Delsarte–Yudin bounds for 76 axes on ℝP³ with the Yukawa repulsion exp(−2.5r)/r

N = 76 undirected axes in ℝ⁴ act as classical particles. Two at an angle θ have the distance r = sin θ. (As unit quaternions they are orientations of a rigid body, and θ is half the rotation angle.) The energy E sums exp(−2.5r)/r over all 2850 pairs, and E₀ is its minimum.

Bounds are rounded outwards (lower ones down, upper ones up). Gaps come from the printed bounds, and shares of the gap are rounded so that they add up.

Write exp(−2.5r)/r as f(t), with t = cos²θ. The zonal polynomials of ℝP³ are P₁ = (4t − 1)/3, P₂ = (16t² − 12t + 1)/5, P₃ = (64t³ − 80t² + 24t − 1)/7, P₄ = (256t⁴ − 448t³ + 240t² − 40t + 1)/9, P₅ = (1024t⁵ − 2304t⁴ + 1792t³ − 560t² + 60t − 1)/11, … By the addition theorem, each structure factor S_k = 1 + (1/38) Σ_pairs P_k(t) is a sum of squares. For h = Σ c_k P_k,
E = 2888 c₀ − 38 h(1) + Σ_pairs (f − h) + 38 Σ_(k≥1) c_k S_k,
so E₀ ≥ 2888 c₀ − 38 h(1) if h ≤ f and c₁, c₂, … ≥ 0.

Where should h touch f? The uniform moments are ⟨t^j⟩ = 1/4, 1/8, 5/64, 7/128, 21/512, 33/1024, … If S₁ to S_m vanished, a particle's 75 partners would have Σ t^j = 76⟨t^j⟩ − 1 = 18, 17/2, 79/16, 101/32, 271/128, 371/256, … up to j = m. Rule m, the Gauss or Radau quadrature for these sums, puts w partners at each root t of a polynomial. As f's derivatives are nonnegative, its Hermite interpolant there is an h ≤ f. Each has c_k ≥ 0, and proves E₀ ≥ 38 Σ w f. The last column is the rule's own 1 + Σ w P_(m+1)(t), which no real configuration can make negative. All entries are calculated from the unrounded t and w.
m | polynomial | t (w) | f(t) | lower bound | S_(m+1)
1 | 25t − 6 | 6/25 (75) | 0.1297 | 369 | −13
2 | t(36t − 17) | 0 (36.88), 17/36 (38.12) | 0.08208, 0.2239 | 439.3 | −8.4
3 | 264t² − 183t + 14 | 0.088 (52.93), 0.606 (22.07) | 0.09611, 0.3313 | 471.1 | −5.2
4 | t(224t² − 200t + 33) | 0 (23.61), 0.218 (36.54), 0.674 (14.85) | 0.08208, 0.1241, 0.4209 | 483.47 | −2.5
5 | 656t³ − 680t² + 162t − 5 | 0.036 (35.82), 0.302 (26.88), 0.699 (12.3) | 0.08751, 0.1481, 0.4621 | 486.42 | 1.1
At m = 6, the rule has a root outside (0, 1). Rule 5 has S₇ = 6.0, S₈ = −3.4, S₉ = 1.4, S₁₀ = 0.94, S₁₁ = 1.2.

For an explicit h of degree 4, round the nodes to 0, 0.2, 0.2, 0.7, 0.7 (doubled where h is tangent). Calculated unrounded and shown to 5 decimals, f's divided differences are
order 0: 0.08208, 0.11949, 0.11949, 0.46426, 0.46426
order 1: 0.18704, 0.24168, 0.68952, 1.83327
order 2: 0.2732, 0.89569, 2.2875
order 3: 0.88928, 2.78361
order 4: 2.70619
h = 0.08208 + 0.18704t + 0.2732t(t − 0.2) + 0.88928t(t − 0.2)² + 2.70619t(t − 0.2)²(t − 0.7)
= 0.08208 + 0.0922t + 0.78347t² − 2.08754t³ + 2.70619t⁴
= 0.18797 + 0.51714 P₁ + 0.4865 P₂ + 0.28966 P₃ + 0.09514 P₄.
Here f − h = t(t − 0.2)²(t − 0.7)² f⁽⁵⁾(ξ)/120 ≥ 0, h(1) = 1.57641 and E₀ ≥ 482.9.

Rule 5 violates S₈ ≥ 0. Linear programs go further, with h ≤ f proved in interval arithmetic.
degree | k > 5 held at S_k ≈ 0 | nearest shells t (w) with w ≥ 0.01, uncertified | lower bound | next S_k ≤ −0.002 (k ≤ 20) | seconds
8 | 8 | 0.073 (26.51), 0.322 (23.85), 0.702 (11.95) | 486.655 | S₉ = −2.2 | 0.04
9 | 8, 9 | 0.156 (17.54), 0.354 (18.49), 0.705 (11.59) | 486.839 | S₁₀ = −0.60 | 0.04
10 | 8, 9, 10 | 0.192 (16.1), 0.367 (16), 0.705 (11.49) | 486.877 | S₁₃ = −0.59 | 0.05
13 | 8, 9, 10, 13 | 0.197 (15.6), 0.368 (15.73), 0.705 (11.48) | 486.878 | S₁₆ = −0.19 | 0.05
20 | 8, 9, 10, 13, 16 | 0.198 (15.51), 0.368 (15.7), 0.705 (11.48) | 486.878 | – | 0.06

The best of 1000 numerical descents has, numerically, 19 kinds of site, with t from 0 to 0.761. Its verified energy gives 486.878 ≤ E₀ ≤ 487.633. Random positions average 615.2, so the correlation energy (the amount that the upper bound saves) is 127.6. Relative to the correlation energy, the gap is 93% at degree 1, 38% at 2, 13% at 3, 3.3% at 4, 0.95% at 5, 0.77% at 8, 0.62% at 9, 0.59% at 10, 0.59% at 13 and 0.59% at 20.

Of the remaining gap of 0.755, Σ (f − h) supplies 52.3% (all shares are uncertified, and from unrounded values). Here the trial's pairs are assigned to the relaxed optimum's nearest shell in t:
r | partners, relaxed | partners, trial | share of gap
0.543 | 11.5 | 12.11 | 47.9%
0.795 | 15.7 | 13.37 | 4.2%
0.896 | 15.5 | 17.79 | 0.2%
0.972 | 15.5 | 11.68 | under 0.1%
0.992 | 12.4 | 10.21 | under 0.1%
1.000 | 4.43 | 9.84 | under 0.1%
The S_k supply 47.7%, with 0.7% from those that the next table leaves out. Forbidding P_k at degree 20 adds the last column to the relative gap. A 0 means zero within the solvers' tolerance.
k | c_k | relaxed S_k | trial S_k | share of gap | loss
1 | 0.542 | 0 | 2.2×10⁻⁶ | under 0.1% | 178%
2 | 0.526 | 0 | 0.00055 | 1.4% | 80%
3 | 0.343 | 0 | 0.00059 | 1.0% | 32%
4 | 0.158 | 0 | 0.0036 | 2.9% | 12%
5 | 0.0421 | 0 | 0.020 | 4.2% | 2.2%
6 | 0 | 1.9 | 2.5 | 0% | 0
7 | 0 | 3.3 | 2.0 | 0% | 0
8 | 0.00709 | 0 | 0.52 | 18.6% | 0.29%
9 | 0.00656 | 0 | 0.37 | 12.4% | 0.17%
10 | 0.00219 | 0 | 0.60 | 6.5% | 0.024%

No slack term can exceed the gap, so a ground state has every r ≥ 0.25 (by interval bounds on the last f − h; the trial's least is 0.488) and S₁ ≤ 0.755/(38c₁) ≤ 0.037.